An infinite octahedral (1T) layer of HgBr₂, with a cell of 7.9 bohr and model ions

The sheet has two axes of 7.9 bohr at 120°, and each cell holds Hg at (0, 0, 0) and Br at ±(1/3, 2/3, 2.95), given as two fractions of those axes and a height z in bohr. The atoms are clamped model ions, with Z = 2, r_c = 1 for Hg, and Z = 7, r_c = 0.8 for Br. They repel as point charges, and attract an electron by −Z[erf(2r/r_c + 2) + erf(2r/r_c − 2)]/2r. Electrons, N = 16 per cell, move in all of three-dimensional space with kinetic energy p²/2 and repulsion 1/r (atomic units). Bound the ground-state energy per cell, e, in the limit of large periodic supercells. Then do the same for a second geometry (sheet of corner-sharing squares), with N = 16. That sheet has two perpendicular axes of 10.2 bohr, and each cell holds Hg at (0, 0, 0) and Br at (1/2, 0, 0), (0, 1/2, 0), given as two fractions of those axes and a height z in bohr.

Bounds are rounded outwards (lower ones down, upper ones up). Gaps, percentages and bounds on energy differences come from the printed numbers.

From below. Replace the repulsion by erf(r/s)/r with s = 1.4, which is smaller and has a positive Fourier transform. Its energy then lies above its tangent at any reference charge (Onsager). Neutralize each ion by Gaussian clouds ∝ exp(−r²/w²), with the charges Hg 2 (w = 3.2); Br 7 (w = 1.6). The electrons become independent, and a cloud of charge q adds q erf(r/√(w² + s²))/r to its ion's potential, which makes it short-ranged:

r | 0.4 | 0.8 | 2 | 3 | 4
Hg | 0.42 | −0.080 | −0.42 | −0.15 | −0.053
Br | 2.3 | −0.83 | −0.64 | −0.11 | −0.014

The constants per cell are −N/(s√π) = −6.448 for the electrons' self-energy, −21.256 for the clouds', and 0.738 from the leftover repulsions Σqq′ erfc(d/√(w² + w′² + s²))/d between sites at distance d. They come from these pairs, at unrounded d:

pair | d | number per cell | energy
Hg–Br | 5.432 | 6 | 0.704
Br–Br | 7.457 | 3 | 0.001
Hg–Hg | 7.900 | 3 | 0.028
Hg–Br | 9.587 | 6 | 0.004
others | – | – | 0.001

Neumann walls can only lower the levels, so cut space at a centred slab of thickness 15. Outside it the potential exceeds −0.0045, so nothing there lies below the Fermi level, −0.181. Each screened ion's potential is negative from the walls on, so adding its mirror images lowers the potential inside and makes it periodic. Those bands are certified with 1999 cosine and plane waves, where a Schur complement for the others costs 0.046, and on 64 k-points, where concavity in k costs 0.035. With both allowances they sum to at least −5.354, and the occupied ones, with all but the farthest waves' part of that complement, are:

band | near k = 0 | sampled range | electrons | energy
1 | −0.701 | −0.701 to −0.692 | 2 | −1.391
2 | −0.693 | −0.693 to −0.691 | 2 | −1.383
3 | −0.259 | −0.270 to −0.259 | 2 | −0.527
4 | −0.187 | −0.239 to −0.187 | 2 | −0.452
5 | −0.187 | −0.227 to −0.187 | 2 | −0.419
6 | −0.187 | −0.210 to −0.187 | 2 | −0.399
7 | −0.181 | −0.194 to −0.181 | 2 | −0.376
8 | −0.181 | −0.187 to −0.181 | 2 | −0.368
The energies total −5.315. Concavity, the farthest waves and rounding take off another 0.039.

From above. Take Bloch orbitals that vanish on the walls (1878 waves, periodic parts frozen around each of 16 k-points). Confining the electric field to the slab can only raise its energy (Thomson), which bounds the electrostatics by an Ewald sum over mirror images, whose cores only repel. The freezing damps exchange at separation r by no more than a factor 1 − (r/15)², and what lies beyond is negative and dropped.

trial state | kinetic | ions and Hartree ≤ | exchange ≤ | e ≤ | time
unpolarized | 8.861 | −31.180 | −4.993 | −27.31 | 13 s

The lower bound depends on the clouds as follows, each with its own s. The sums list the three constants in the order above, and gaps are relative to the trial state's exchange energy.

clouds | s | constants + bands | e ≥ | gap to −27.31, over 4.993 | time
points (w = 0) | 2.3 | −3.925 − 25.021 + 0.013 − 6.818 | −35.76 | 169% | 15 s
Hg 2 (w = 3.2); Br 7 (w = 1.6) | 1.4 | −6.448 − 21.256 + 0.738 − 5.354 | −32.32 | 100% | 15 s

At fixed clouds, s trades two losses, measured here in the best trial state: the dropped repulsion erfc(r/s)/r, mirror images included, and the energy of the density's fluctuations about its mean.

s | dropped repulsion | fluctuations | constants + bands | e ≥
0.63 | 0.422 | 9.70 | −14.329 − 24.034 + 0.557 − 1.342 | −39.15
0.98 | 1.02 | 4.98 | −9.211 − 22.910 + 0.620 − 2.326 | −33.83
1.4 | 2.03 | 2.71 | −6.448 − 21.256 + 0.738 − 5.354 | −32.32
1.8 | 3.21 | 1.70 | −5.015 − 19.586 + 0.901 − 9.127 | −32.83
2.1 | 4.18 | 1.26 | −4.299 − 18.363 + 1.062 − 12.144 | −33.75

The walls can also be moved in. The spreads are the electrons' uncertified rms z.

slab | potential outside ≥ | e ≥ (Neumann) | spread | e ≤ (Dirichlet) | spread
11 | −0.26 | −33.03 | some at the floor | −26.79 | 2.91
13 | −0.039 | −32.37 | 3.09 | −27.24 | 3.02
15 | −0.0045 | −32.32 | 3.06 | −27.31 | 3.05

So −32.32 ≤ e ≤ −27.31, a gap of 0.313 per electron. Per cell it is 100% of the trial exchange energy and 18% of the upper bound's size. Narrowing the slab to 11 costs 0.71 below and 0.52 above, and there the proved floor outside, which is not sharp, limits the Fermi level. At s = 1.4 the two losses make up 40.5% and 54.1% of the gap, and the band sum's allowances 1.6%, which leaves 3.8% for the rest.

The second sheet. With s = 1.4 and the clouds Hg 2 (w = 3.3); Br 7 (w = 1.6), the pair terms include 0.726 from 4 Hg–Br at 5.100, 0.003 from 4 Br–Br at 7.212 and 0.002 from 2 Hg–Hg at 10.20. In a slab of 12, the floor outside is −0.0062 and the bands fill to −0.153:

band | parity | near k = 0 | sampled range | electrons | energy
1 | even in z | −0.699 | −0.699 to −0.694 | 2 | −1.393
2 | even in z | −0.689 | −0.694 to −0.689 | 2 | −1.384
3 | even in z | −0.257 | −0.308 to −0.257 | 2 | −0.560
4 | even in z | −0.245 | −0.245 to −0.210 | 2 | −0.461
5 | even in z | −0.182 | −0.210 to −0.182 | 2 | −0.393
6 | odd in z | −0.198 | −0.198 to −0.185 | 2 | −0.383
7 | odd in z | −0.176 | −0.186 to −0.176 | 2 | −0.364
8 | even in z | −0.171 | −0.177 to −0.153 | 2 | −0.338
The energies total −5.276. Concavity, the farthest waves and rounding take off another 0.061.

trial state | kinetic | ions and Hartree ≤ | exchange ≤ | e ≤ | time
unpolarized | 8.831 | −31.168 | −4.990 | −27.32 | 11 s

clouds | s | constants + bands | e ≥ | gap to −27.32, over 4.990 | time
points (w = 0) | 2.3 | −3.925 − 25.021 + 0.019 − 6.831 | −35.76 | 169% | 12 s
Hg 2 (w = 3.3); Br 7 (w = 1.6) | 1.4 | −6.448 − 21.243 + 0.731 − 5.337 | −32.30 | 100% | 13 s

s | dropped repulsion | fluctuations | constants + bands | e ≥
0.63 | 0.419 | 9.71 | −14.329 − 24.019 + 0.580 − 1.416 | −39.19
0.98 | 1.01 | 4.98 | −9.211 − 22.896 + 0.634 − 2.387 | −33.86
1.4 | 2.01 | 2.71 | −6.448 − 21.243 + 0.731 − 5.337 | −32.30
1.8 | 3.18 | 1.70 | −5.015 − 19.574 + 0.866 − 9.106 | −32.83
2.1 | 4.13 | 1.26 | −4.299 − 18.351 + 0.996 − 12.099 | −33.76

slab | potential outside ≥ | e ≥ (Neumann) | spread | e ≤ (Dirichlet) | spread
7 | −0.18 | −32.51 | some at the floor | −27.07 | 1.15
10 | −0.022 | −32.31 | 1.26 | −27.31 | 1.26
12 | −0.0062 | −32.30 | 1.25 | −27.32 | 1.28

So −32.30 ≤ e ≤ −27.32, a gap of 0.311 per electron. Per formula unit, the second energy minus the first lies between −4.99 and 5.00, though the upper bounds alone differ by −0.01.